A donor in a parabolic wire

The confinement has ω_x = 0.25 and ω_y = 2. In effective atomic units and without spin, H = ½p² + 0.03125x² + 2y² − 1/r. Enclose E, the lowest level with even parity under x → −x, odd parity under y → −y and even parity under z → −z, in the 3D continuum.

Bounds, including intermediate ones, are rounded outwards (lower ones down, upper ones up). Gaps and percentages come from the printed numbers.

Expanded, H = H₀ − 1/r with H₀ = ½p² + 0.03125x² + 2y². Its normal modes have Ω = 0.25 along x; Ω = 2 along y, with one quantum of 2 for the odd parity, and motion along z is free. So its spectrum in the sector starts at E₀ = 3.125.

Dropping the harmonic terms leaves the Coulomb level n = 2, so E ≥ −1/8. Giving 0.13p² to the attraction puts its level n = 2 at −0.125/0.26. Then H₀ − 0.13p² starts at 3.125·√0.74 ≥ 2.6882. Together, E ≥ 2.2074. From above, the trial function r e^(−λr) with nℓ, abs(m) = 2p, 1 has ⟨H⟩ = 0.5λ² − 0.5λ + (579/64)/λ², and λ = 2.2 gives E ≤ 3.1892.

To prove E ≥ ε, show that H − ε has no negative eigenvalue. For a share t of the kinetic energy, write H − ε = [t(p² + λ²)/2 − 1/r] + W. The bracket is diagonal in the Sturmians, which are Coulomb functions with the common exponent λ and ⟨1/r⟩ = 1. Its entries are tλn − 1, with n = radial nodes + ℓ + 1, so only the first few are negative. If W ≥ 0, then W ≥ WP(PWP)⁻¹PW for any projector P (Aronszajn), and with P on a few Sturmians that leaves a finite matrix. For one function φ, with w = ⟨s, Wφ⟩ on each Sturmian s, the determinant changes sign, so that one negative eigenvalue is lifted, if ⟨φ, Wφ⟩ + Σw²/(tλn − 1) < 0. Sturmians left out of a table have w = 0.

Take t = 0.164, λ = 2.5 and ε = 2.32. Then H₀ − 0.082p² starts at 3.125·√0.836 ≥ 2.8572. That is at least ε + tλ²/2 = 2.8325, so W ≥ 0. For the single Sturmian φ with nℓ, abs(m) = 2p, 1,
  Wφ = [4.18/r − 5.445 + 0.03125x² + 2y²]φ.
The table has each operator's element between s and φ at λ = 1. By scaling, w is their sum with the weights −5.445/2.5 = −2.178, 0.03125/2.5³ = 0.002 and 2/2.5³ = 0.128, plus 4.18 for s = φ.
s (nℓ, abs(m)) | overlap | x² | y² | w | tλn − 1 | w²/(tλn − 1)
2p, 1 | 2 | 3 | 9 | 0.98200 | −0.18 | −5.3574
3p, 1 | −1 | −9/2 | −27/2 | 0.44100 | 0.23 | 0.84557
4p, 1 | 0 | 9√10/10 | 27√10/10 | 1.0986 | 0.64 | 1.8858
4f, 3 | 0 | 6 | −6 | −0.75600 | 0.64 | 0.89303
4f, 1 | 0 | −2√15/5 | −6√15/5 | −0.59799 | 0.64 | 0.55874
5p, 1 | 0 | −3√5/10 | −9√5/10 | −0.25894 | 1.05 | 0.063857
5f, 3 | 0 | −3√2/2 | 3√2/2 | 0.26729 | 1.05 | 0.068042
5f, 1 | 0 | √30/10 | 3√30/10 | 0.21142 | 1.05 | 0.042570
The last column and ⟨φ, Wφ⟩ = 0.98200 add up to −0.018 < 0. That lifts the bracket's only negative entry, so E ≥ 2.32.

Now P takes all Sturmians with n ≤ N. The upper bound is Rayleigh–Ritz's in the same shells, with its own λ, and both are checked in interval arithmetic.
N | functions | λ | t | lower | upper | gap/binding | seconds, given λ
2 | 1 | 2.5 | 0.164 | 2.32 | 3.19 | 1.4 | 0.01
3 | 2 | 3.5 | 0.099 | 2.35 | 2.98 | 1.0 | 0.01
4 | 5 | 2.7 | 0.133 | 2.416 | 2.67 | 0.41 | 0.02
6 | 14 | 3 | 0.107 | 2.464 | 2.550 | 0.14 | 0.02
8 | 30 | 3 | 0.105 | 2.483 | 2.518 | 0.056 | 0.02
11 | 70 | 3 | 0.102 | 2.4977 | 2.5076 | 0.016 | 0.05
15 | 168 | 4 | 0.064 | 2.5019 | 2.50376 | 0.0030 | 0.08
21 | 440 | 4 | 0.064 | 2.50316 | 2.50328 | 1.9e-4 | 0.6
The binding energy obeys 0.62172 ≤ E₀ − E ≤ 0.62184, and relative gaps use its lower end. The earlier lower bounds fall short of the best upper one by 423% (free atom), 48% (shared kinetic energy) and 29% (one-function projection).

Keeping only the lowest angular momenta, at N = 15 and the same λ, with t searched afresh:
max ℓ | its weight in ψ at N = 21 (uncertified) | lower | upper
1 | 0.7542 | 2.36 | 2.91
3 | 0.1888 | 2.446 | 2.62
5 | 0.0434 | 2.479 | 2.540
7 | 0.0102 | 2.492 | 2.516
9 | 0.0025 | 2.4983 | 2.5075

The best Ritz function's moments (uncertified), with the first trial's in brackets, are ⟨1/r⟩ ≈ 0.791 (1.10), ⟨x²⟩ ≈ 0.953 (0.310), ⟨y²⟩ ≈ 0.710 (0.930) and ⟨z²⟩ ≈ 1.19 (0.310).

Other levels, bounded the same way:
sector | level | lower | upper | level − E ≥ | ≤
even in x, even in y, even in z | 1 | 0.17044 | 0.17045 | −2.33284 | −2.33271
even in x, even in y, odd in z | 1 | 0.8509 | 0.8590 | −1.6524 | −1.6441
odd in x, even in y, even in z | 1 | 0.9637 | 0.9648 | −1.5396 | −1.5383

Varying a factor on the confining frequencies:
factor | E₀ | binding at least | at most
0.3 | 0.9375 | 0.40382 | 0.40383
0.7 | 2.1875 | 0.54633 | 0.54641
1 | 3.125 | 0.62172 | 0.62184
1.4 | 4.375 | 0.70273 | 0.70350